First stop band for sound in a laminate of two layers

Longitudinal waves cross an infinite laminate of period 1, obeying −(p u′)′ = λ w u with λ = (2πν)². Its layers have thicknesses d = 0.3 and 0.7, moduli p = 2 and 10, and densities w = 12 and 1.5. Bound the frequencies ν₁ and ν₂ at the edges of the first gap.

Bounds are rounded outwards (lower ones down, upper ones up). Percentages come from the printed numbers, and those after “at least” are rounded down.

The edges are the two lowest antiperiodic eigenvalues λⱼ = 1/xⱼ, and by Hadamard's theorem the period's transfer matrix has (2 + tr T)/4 = Π(1 − λxⱼ). A layer with r = d/p, m = wd and φ² = λrm multiplies (u, pu′) by [[cos φ, r sin φ/φ], [−λm sin φ/φ, cos φ]]. The running product T is a power series with exact rational coefficients, shown here cut short and rounded:

through layer | r | m | T₁₁ | T₁₂ | T₂₁ | T₂₂
1 | 0.15 | 3.6 | 1 − 0.27λ + 0.01215λ² | 0.15 − 0.0135λ | −3.6λ + 0.324λ² | 1 − 0.27λ + 0.01215λ²
2 | 0.07 | 1.05 | 1 − 0.55875λ + 0.048065λ² | 0.22 − 0.03877λ | −4.65λ + 0.75266λ² | 1 − 0.46425λ + 0.038402λ²

The full, unrounded product has
(2 + tr T)/4 ≈ 1 − 0.25575 λ + 0.0216166 λ² − 0.000729518 λ³ + 1.31841×10⁻⁵ λ⁴ − 1.48243×10⁻⁷ λ⁵ + …

The xⱼ are the Green's operator's eigenvalues, all positive, and Newton's identities give its traces sₙ = Σ xⱼⁿ:
s₁ = Σr Σm/4 = 0.22×4.65/4 = 0.25575
s₂ ≈ 0.25575 s₁ − 0.0216166 × 2 ≈ 0.0221749
s₃ ≈ 0.25575 s₂ − 0.0216166 s₁ + 0.000729518 × 3 ≈ 0.00233134
s₄ ≈ 0.25575 s₃ − 0.0216166 s₂ + 0.000729518 s₁ − 1.31841×10⁻⁵ × 4 ≈ 0.000250732
s₅ ≈ 0.25575 s₄ − 0.0216166 s₃ + 0.000729518 s₂ − 1.31841×10⁻⁵ s₁ + 1.48243×10⁻⁷ × 5 ≈ 2.72754×10⁻⁵

Since x₁ ≤ s₁, ν₁ ≥ 0.314 (Lyapunov, Krein). The ratio sₙ/sₙ₋₁ bounds x₁ from below, being a weighted mean of the xⱼ. Likewise the roots of (s₃ − xs₂)(s₅ − xs₄) = (s₄ − xs₃)² are Ritz values, and bound x₁ and x₂ from below. From these s₂ to s₅, x² − 0.16255x + 0.0057823 ≈ 0, so x₁ ≥ 0.10996 and x₂ ≥ 0.0525. Each leaves less of s₅ for the other: x₁⁵ + x₂⁵ ≤ s₅, with x₂ ≤ x₁, gives x₁ ≤ 0.12187 and x₂ ≤ 0.103. The exact traces confirm all four. Without rounding, in terms of ν = 1/(2π√x), and ending at other traces, against a true gap of about 0.05554 (uncertified, from the roots of 2 + tr T):

last trace | ν₁ | ν₂ | share of the gap proved
1 | ≥ 0.314 | ≥ 0.445 | none
2 | [0.412, 0.541] | ≥ 0.490 | none
3 | [0.437, 0.491] | ≥ 0.490 | none
4 | [0.448, 0.485] | [0.494, 1.513] | 16.2%
5 | [0.455, 0.480] | [0.497, 0.695] | 30.6%
6 | [0.4648, 0.4721] | [0.510, 0.544] | 68.2%
7 | [0.46787, 0.46876] | [0.5213, 0.5261] | 94.6%
8 | [0.468234, 0.468322] | [0.52349, 0.52409] | 99.3%
9 | [0.4682698, 0.4682786] | [0.523777, 0.523851] | 99.9%

Nine traces take 13 ms and forbid 0.4682786 < ν < 0.523777, a band 11% as wide as its central frequency. By their upper bounds, the two edges supply at least 45% and 36% of s₁, and 66% and 33% of s₃. The travel time is Σ√(rm) ≈ 0.735 + 0.271, so Bragg's condition gives ν ≈ 0.497, inside the gap.